Casimir bounds for Cr₅ as an edge-capped square

All 5 sites are Cr³⁺ (s = 3/2). H = Σ J Sᵢ·Sⱼ over 6 bonds (model values, cm⁻¹):
J = 20 on 1–2, 1–4, 1–5, 2–3, 2–5, 3–4
Bound E₀, the lowest of its 1024 energies, by splitting H into solvable pieces.

Bounds are rounded outwards (lower ones down, upper ones up). Gaps, the slack and its shares come from the printed numbers.

If H is a sum of pieces, E₀ is at least the sum of their lowest eigenvalues. S(A) sums the spins on the sites A, so S(A)² = Σ s(s+1) + 2Σ Sᵢ·Sⱼ. Two such spins of sizes a and b, coupled to c (written a ⊗ b → c), have S(A)·S(B) = [c(c+1) − a(a+1) − b(b+1)]/2. Images are under (1 2)(3 4).

Minimizing each bond, E₀ ≥ −6×20×(3/2)×(3/2 + 1) = −450. That would need S₁·S(2,4,5) = −3×3.75 = −11.25, below its minimum −8.25.

A star is a site with some of its neighbours. A linear program shares the couplings among stars:
  10 S₁·S(2,4,5) ≥ −10×(3/2)×(9/2 + 1) = −82.5; likewise S₂·S(1,3,5)
  10 S₃·S(2,4) ≥ −10×(3/2)×(3 + 1) = −60; likewise S₄·S(1,3)
  10 S₅·S(1,2) ≥ −10×(3/2)×(3 + 1) = −60
Pairs in several pieces get their full J: 2×10 = 20 on 1–2, 1–4, 1–5, 3–4 (and pairs equivalent by symmetry). So E₀ ≥ −2×82.5 − 2×60 − 60 = −345. No weights do better: ⟨Sᵢ·Sⱼ⟩ = −3 on 1–2, 1–5, 2–5; −2.25 on 1–4, 2–3; −3.75 on 3–4 obeys all such inequalities at this energy. But it makes S(1,2,5)² = 11.25 + 2×(−3×3) = −6.75, below its minimum 0.75.

Adding triangles:
  10 S(1,2,5)² ≥ 10×(1/2)×(3/2) = 7.5
  10 S₃·S(2,4) ≥ −10×(3/2)×(3 + 1) = −60; likewise S₄·S(1,3)
  10 S₁·S₄ ≥ −10×(3/2)×(3/2 + 1) = −37.5; likewise S₂·S₃
Pairs in several pieces get their full J: 2×10 = 20 on 1–4, 3–4 (and pairs equivalent by symmetry). Subtract the squares' s(s+1) terms, 30×3.75 = 112.5. So E₀ ≥ 7.5 − 2×60 − 2×37.5 − 112.5 = −300. Bicliques such as S(1,3)·S(2,4) gain nothing.

S(A)², S(B)² and S(A)·S(B) commute, so mixed pieces are solvable too, bonded or not:
  (29/20) S(1…5)² ≥ (29/20)×(1/2)×(3/2) = 87/80
  (171/20) S₁·S(2,4,5) + (73/40) S(2,4,5)² is least at 3/2 ⊗ 7/2 → 2: (171/20)×(−27/4) + (73/40)×(63/4) = −927/32 [2 images]
  −(131/20) S₃·S(1,5) + (49/20) S(1,5)² is least at 3/2 ⊗ 2 → 7/2: −(131/20)×3 + (49/20)×6 = −99/20 [2 images]
  (171/20) S₃·S(2,4) ≥ −(171/20)×(3/2)×(3 + 1) = −513/10; likewise S₄·S(1,3)
Pairs in several pieces get their full J: 2×171/20 + 29/10 = 20 on 1–2, 1–4, 3–4; 73/20 + 29/10 − 131/20 = 0 on 1–3, 3–5; 171/20 + 49/10 + 73/20 + 29/10 = 20 on 1–5 (and pairs equivalent by symmetry). Subtract the squares' s(s+1) terms, 28×(15/4) = 105. So E₀ ≥ 87/80 − 2×927/32 − 2×99/20 − 2×513/10 − 105 = −5487/20.

Any state's mean energy bounds E₀ from above. A collinear state with 2, 4 down frustrates 1–5 and gives −5×45 + 45 = −180. In a coupled state Sᵢ acts as gᵢS(A) (projection theorem), with g = 1 at first. Joining A to B adds the energy K times the product S(A)·S(B), where K = Σ J gᵢgⱼ over the bonds between them:
  Align S(2,4) to 3: g = 1/2.
  S(2,4) with S₃, 3 ⊗ 3/2 → 3/2: product (3.75 − 12 − 3.75)/2 = −6, K = 2×20×(1/2) = 20, energy −120; g scales by (12 − 6)/3.75 = 8/5 and −3/5.
  S₁ with S(2,3,4), 3/2 ⊗ 3/2 → 1: product (2 − 3.75 − 3.75)/2 = −2.75, K = 2×20×(4/5) = 32, energy −88; g scales by 1/2 and 1/2.
  S(1,2,3,4) with S₅, 1 ⊗ 3/2 → 1/2: product (0.75 − 2 − 3.75)/2 = −2.5, K = 20×(1/2) + 20×(2/5) = 18, energy −45.
So E₀ ≤ −120 − 88 − 45 = −253, with S = 1/2.

method | certified E₀ | relative gap to −264.30
6 bonds | ≥ −450.00 | 70%
+ 11 stars | ≥ −345.00 | 31%
+ 1 triangle | ≥ −300.00 | 14%
+ 1 biclique | ≥ −300.00 | 14%
7 pieces as above | ≥ −274.35 | 3.8%
best mixed pieces found (<0.1 s) | ≥ −274.29 | 3.8%
SDP, ⟨O†O⟩ ≥ 0 for O linear in the spins (6 moments, <0.1 s) | ≥ −327.83 | 24%
SDP, O quadratic (37 moments, <0.1 s) | ≥ −266.02 | 0.65%
collinear | ≤ −180.00 | 32%
coupled | ≤ −253.00 | 4.3%
diagonalization (blocks ≤ 36, <0.1 s) | −264.31 to −264.30 | 0

Uncertified ⟨Sᵢ·Sⱼ⟩, averaged over images, in the ground state (coupled state in brackets): −1.68 (−2.20) on 1–2, −2.76 (−2.60) on 1–4, −1.52 (−1.13) on 1–5, −2.98 (−3.00) on 3–4. The last split's slack, −264.3 + 274.35 = 10.05, divides among its pieces by how far their means in that state (from unrounded correlations) exceed their minima:
piece | mean | minimum | share with images
8.55 S₃·S(2,4) | −49.07 | −51.3 | 44%
−6.55 S₃·S(1,5) + 2.45 S(1,5)² | −2.86 | −4.95 | 42%
8.55 S₁·S(2,4,5) + 1.825 S(2,4,5)² | −28.26 | −927/32 | 14%
1.45 S(1…5)² | 1.0875 | 1.0875 | 0%

Diagonalization finds S = 1/2 for the ground state. It puts other total spins, led by 3/2, above −252.29, so at least 12.01 cm⁻¹ higher.